Adsorbed layer on the honeycomb lattice, with V₁, V₂, W₁ and W₂

The infinite honeycomb lattice consists of the integer points (x, y) with x − y not divisible by 3, with metric R² = x² + xy + y². Each site has an occupation n = 0 or 1, and H = Σ V nᵢnⱼ + Σ W nᵢnⱼnₖ, counting each pair once, with couplings labelled by symmetry class. The particles model adatoms on the threefold hollows of a close-packed layer, ignoring any lower symmetry of the substrate. W₁ acts on every image of the triangle (1,0), (2,0), (0,1) (3 per site). W₂ acts on every image of the right triangle (−1,0), (1,0), (0,1) (6 per site).

class | R² | example | pairs per site
1 | 1 | (1,0) to (0,1) | 3/2
2 | 3 | (2,0) to (0,1) | 3

Bound the least energy per site E₀ at each coverage θ from 0 to 1, for (V₁, V₂, W₁, W₂) = (4, 1, 1, −1), (4, 2, −1, −1), (6, 2, 2, −1) and (10, 4, −1, 2).

With spatial averages θ = ⟨n⟩, P = ⟨nᵢnⱼ⟩ and T = ⟨nᵢnⱼnₖ⟩, the energy per site is E = (3/2)V₁P₁ + 3V₂P₂ + 3W₁T₁ + 6W₂T₂. An inequality that holds in every state of a small cluster can be averaged over all the cluster's symmetry images. That makes it a linear constraint on these moments in any configuration, periodic or not. Below, a, b, c, … are the values on a cluster's sites, in order, and brackets give the classes of their pairs. Coexisting domains of two structures attain the chord between their points (θ, E). Kanamori's method proves a chord to be E₀ by writing E minus the chord as a sum of nonnegative terms.

For (4, 1, 1, −1), E = 6P₁ + 3P₂ + 3T₁ − 6T₂. A search of periodic cells suggests these structures, with moments (θ, P₁, P₂, T₁, T₂):
I: the empty lattice; (0, 0, 0, 0, 0); E = 0
II: particles only at (0,1), (2,1), with periods (2,2), (−2,4) (8-site 2×2 cell); (1/4, 0, 0, 0, 0); E = 0
III: particles only where x + y ≡ 0 mod 2 (4-site cell); (1/2, 1/6, 1/6, 0, 1/6); E = 1/2
IV: vacancies only at (0,1), (2,1), with periods (2,2), (−2,4) (8-site 2×2 cell); (3/4, 1/2, 1/2, 1/4, 1/2); E = 9/4
V: the full lattice; (1, 1, 1, 1, 1); E = 6

On the right triangle a (−1,0), b (1,0), c (0,1) [bc in class 1; abc in T₂], L₁ = ⟨bc(1−a)⟩ = P₁ − T₂ ≥ 0.
Chord I–II is exact, as E = 6L₁ + 3P₂ + 3T₁ ≥ 0.
On the right triangle a (−1,0), b (1,0), c (0,1) [ac in class 2; abc in T₂], L₂ = ⟨ac(1−b)⟩ = P₂ − T₂ ≥ 0.
On the centred triangle a (1,−1), b (1,0), c (2,0), d (0,1) [ab, bc, bd in class 1; ac, ad, cd in 2], the integer N = a+b+c+d has ⟨N⟩ = 4θ and ⟨N²⟩ = 4θ + 6P₁ + 6P₂, so (N−1)(N−2) ≥ 0 gives L₃ = 1 − 4θ + 3P₁ + 3P₂ ≥ 0.
Chord II–III is exact, as E − (2θ − 1/2) = (9/2)L₁ + (3/2)L₂ + (1/2)L₃ + 3T₁ ≥ 0.
On (1,0), (2,0), (0,1) [ab, ac in 1; bc in 2; abc in T₁], L₄ = ⟨(1−a)(1−b)(1−c)⟩ = 1 − 3θ + 2P₁ + P₂ − T₁ ≥ 0.
On the centred triangle a (1,−1), b (1,0), c (2,0), d (0,1) [ab, bc, bd in class 1; abc, abd, bcd in T₁], L₅ = ⟨abcd + b(1−a)(1−c)(1−d)⟩ = θ − 3P₁ + 3T₁ ≥ 0.
Chord III–IV is exact, as E − (7θ − 3) = 6L₁ + 3L₄ + 2L₅ ≥ 0.
On (1,0), (0,1) [in class 1], L₆ = ⟨(1−a)(1−b)⟩ = 1 − 2θ + P₁ ≥ 0.
On (1,0), (2,0), (0,1) [ab, ac in class 1; abc in T₁], L₇ = ⟨a(1−b)(1−c)⟩ = θ − 2P₁ + T₁ ≥ 0.
Chord IV–V is exact, as E − (15θ − 9) = 3L₁ + 3L₂ + 9L₆ + 3L₇ ≥ 0.

So at chemical potential μ the ground state has θ = 1/4 for 0 < μ < 2, θ = 1/2 for 2 < μ < 7 and θ = 3/4 for 7 < μ < 15. A linear program at fixed θ also bounds E₀, starting from the range that the one-site moment leaves each term alone (Fréchet's inequalities). The table gives its bound at the θ of II, III and IV as larger clusters are admitted, and the worst gap there, relative to the 99/64 by which IV beats a random arrangement with the same θ, which has E = 243/64.

θ | 1/4 | 1/2 | 3/4 | gap
each term alone (Fréchet) | −3/2 | −3 | 3/4 | 226%
plus L on ≤ 3 sites | 0 | 1/2 | 9/4 | 0
plus L on ≤ 4 sites | 0 | 1/2 | 9/4 | 0

For (4, 2, −1, −1), E = 6P₁ + 6P₂ − 3T₁ − 6T₂. The candidates are:
I: θ = 0, E = 0
II: θ = 1/4, E = 0
V: θ = 1, E = 3

On the sites of L₇, ⟨ab(1−c) + ac(1−b)⟩ = 2P₁ − 2T₁, so L₈ = P₁ − T₁ ≥ 0.
Chord I–II is exact, as E = 3L₁ + 3L₂ + 3L₈ + 3P₂ ≥ 0.
On the centred triangle a (1,−1), b (1,0), c (2,0), d (0,1) [ab, bc, bd in 1; ac, ad, cd in 2; abc, abd, bcd in T₁], L₉ = ⟨acd(1−b) + (1−a)(1−b)(1−c)(1−d)⟩ = 1 − 4θ + 3P₁ + 3P₂ − 3T₁ ≥ 0.
Chord II–V is exact, as E − (4θ − 1) = 3L₁ + 3L₂ + L₉ ≥ 0.
So θ = 1/4 for 0 < μ < 4. At θ = 1/4 the linear program's bound, with Fréchet's inequalities always kept, drops from 0 to −3/4 without L₂. No other single L matters there.

For (6, 2, 2, −1), E = 9P₁ + 6P₂ + 6T₁ − 6T₂. The candidates are:
I: θ = 0, E = 0
II: θ = 1/4, E = 0
III: θ = 1/2, E = 3/2
VI: vacancies only at (0,−1), (5,0), (0,1), (2,1), (1,3), (1,5), with periods (3,3), (−3,6) (18-site 3×3 cell); (2/3, 1/3, 4/9, 1/9, 1/3); E = 13/3
IV: θ = 3/4, E = 6
V: θ = 1, E = 15

Chord I–II is exact, as E = 6L₁ + 3P₁ + 6P₂ + 6T₁ ≥ 0.
Chord II–III is exact, as E − (6θ − 3/2) = (9/2)L₁ + (3/2)L₂ + (3/2)L₃ + 6T₁ ≥ 0.
On a (2,−2), b (0,−1), c (1,−1), d (3,−1), e (1,0), f (2,0), g (−1,1), k (0,1), l (2,1), m (0,2), add these lines, whose means follow the arrows:
  4(c + f + k) → 12θ
  −4(ce + ef + ek) → −12P₁
  −2(cf + ck + fk) → −6P₂
  6(abc + dfl + gkm) + 3(ace + bce + def + efl + egk + ekm) + 2(cef + cek + efk) → 42T₁
  −3(acd + adf + bcg + bgk + flm + klm) → −18T₂
Over 2¹⁰ states the least sum is 0, so L₁₀ = 2θ − 2P₁ − P₂ + 7T₁ − 3T₂ ≥ 0.
Chord III–VI is exact, as E − (17θ − 7) = 3L₁ + 7L₄ + 2L₅ + L₁₀ ≥ 0.
Chord VI–IV is exact, as E − (20θ − 9) = 6L₁ + 6L₄ + 4L₅ + 3L₆ ≥ 0.
Chord IV–V is exact, as E − (36θ − 21) = 6L₂ + 21L₆ + 6L₇ ≥ 0.
So θ = 1/4 for 0 < μ < 6, θ = 1/2 for 6 < μ < 17, θ = 2/3 for 17 < μ < 20 and θ = 3/4 for 20 < μ < 36.

For (10, 4, −1, 2), E = 15P₁ + 12P₂ − 3T₁ + 12T₂. The candidates are:
I: θ = 0, E = 0
II: θ = 1/4, E = 0
VII: particles only where 2x − 5y ≡ 1, 2, 5, 13, 16, 17 mod 24 (16-site cell); (3/8, 0, 1/6, 0, 0); E = 2
VIII: particles only at (0,−1), (2,0), (4,0), (−1,1), (0,1), (5,1), (1,2), (0,4), with periods (3,3), (−3,6) (18-site 3×3 cell); (4/9, 2/27, 5/27, 0, 1/27); E = 34/9
IX: particles only where 4x − y ≡ 1, 2, 4, 11 mod 12 (8-site cell); (1/2, 1/6, 1/6, 0, 1/12); E = 11/2
X: vacancies only at (1,0), (0,2), with periods (3,0), (0,3) (6-site √3×√3 cell); (2/3, 1/3, 1/2, 1/6, 1/6); E = 25/2
XI: vacancies only at (0,1), with periods (3,0), (0,3) (6-site √3×√3 cell); (5/6, 2/3, 2/3, 1/2, 1/2); E = 45/2
V: θ = 1, E = 36

Chord I–II is exact, as E = 3L₈ + 12P₁ + 12P₂ + 12T₂ ≥ 0.
Chord II–VII is exact, as E − (16θ − 4) = 4L₃ + 3L₈ + 12T₂ ≥ 0.
On a (2,−2), b (0,−1), c (1,−1), d (3,−1), e (−1,0), f (1,0), g (2,0), k (−1,1), l (0,1), m (2,1), o (0,2), p (1,2), add:
  −2(a + d + e + p) − 3(b + k + m + o) − 4l − 5(c + g) − 6f → −40θ
  3(cf + fg) + 2(ac + bc + dg + gm + kl + lo) + be + ek + mp + op → 22P₁
  2(ab + af + cg + df + dm + ko) + bf + ce + el + fk + fm + fo + gp + lp − 2ad → 18P₂
  cfl + fgl − 2(abc + acf + cfg + dfg + dgm + klo) → −10T₁
  2(acd + adg) + bck + bcl + bef + bfl + bkl + cef + ckl + efk + efl + fgp + flm + flp + fmp + fop + glm + glo + gmo + lmo → 22T₂
Over 2¹² states the least sum is −12, so L₁₁ = 6 − 20θ + 11P₁ + 9P₂ − 5T₁ + 11T₂ ≥ 0.
On a cluster of 10 sites, optimized weights (not listed), checked on all 2¹⁰ states, give L₁₂ = 6 − 20θ + 18P₁ + 9P₂ − 10T₁ − 3T₂ ≥ 0.
Chord VII–VIII is exact, as E − ((128/5)θ − 38/5) = (2/5)L₉ + (39/35)L₁₁ + (3/35)L₁₂ + (162/35)T₁ ≥ 0.
On a (1,0), b (2,0), c (0,1), d (2,1), e (0,2), add:
  −(b + c + d + e) − 2a → −6θ
  ab + ac → 2P₁
  ad + ae → 2P₂
  bcd + bce + bde + cde → 4T₂
Over 2⁵ states the least sum is −2, so L₁₃ = 1 − 3θ + P₁ + P₂ + 2T₂ ≥ 0.
Chord VIII–IX is exact, as E − (31θ − 10) = 3L₄ + L₉ + 6L₁₃ + 3T₁ ≥ 0.
On the regular hexagon a (1,0), b (2,0), c (0,1), d (2,1), e (0,2), f (1,2), add:
  −4(a + b + c + d + e + f) → −24θ
  ab + ac + bd + ce + df + ef → 6P₁
  ad + ae + bc + bf + cf + de → 6P₂
  abe + abf + acd + acf + adf + aef + bcd + bce + bde + bef + cde + cdf → 12T₂
Over 2⁶ states the least sum is −9, so L₁₄ = 3 − 8θ + 2P₁ + 2P₂ + 4T₂ ≥ 0.
On the sites of L₁₄, add:
  −4(a + b + c + d + e + f) → −24θ
  ad + ae + bc + bf + cf + de → 6P₂
  abc + abd + ace + bdf + cef + def → 6T₁
  abe + abf + acd + acf + adf + aef + bcd + bce + bde + bef + cde + cdf → 12T₂
Over 2⁶ states the least sum is −10, so L₁₅ = 5 − 12θ + 3P₂ + 3T₁ + 6T₂ ≥ 0.
Chord IX–X is exact, as E − (42θ − 31/2) = 6L₄ + (3/2)L₁₄ + L₁₅ ≥ 0.
On (−1,0), (1,0), (0,1) [bc in 1; ac in 2; abc in T₂], L₁₆ = ⟨c(1−a)(1−b)⟩ = θ − P₁ − P₂ + T₂ ≥ 0.
On the sites of L₁₄, add:
  2(a + b + c + d + e + f) → 12θ
  −6(ab + ac + bd + ce + df + ef) → −36P₁
  −2(ad + ae + bc + bf + cf + de) → −12P₂
  4(abc + abd + ace + bdf + cef + def) → 24T₁
  abe + abf + acd + acf + adf + aef + bcd + bce + bde + bef + cde + cdf → 12T₂
Over 2⁶ states the least sum is −4, so L₁₇ = 1 + 3θ − 9P₁ − 3P₂ + 6T₁ + 3T₂ ≥ 0.
Chord X–XI is exact, as E − (60θ − 55/2) = 24L₄ + (3/2)L₁₆ + (7/2)L₁₇ ≥ 0.
Chord XI–V is exact, as E − (81θ − 45) = 24L₄ + 21L₆ + 21L₇ + 12L₁₆ ≥ 0.
So θ = 1/4 for 0 < μ < 16, θ = 3/8 for 16 < μ < 128/5, θ = 4/9 for 128/5 < μ < 31, θ = 1/2 for 31 < μ < 42, θ = 2/3 for 42 < μ < 60 and θ = 5/6 for 60 < μ < 81. At θ = 1/2 the linear program's bound drops from 11/2 to 65/12 without L₄. No other single L matters there.

The searches whose results were kept took 2 s.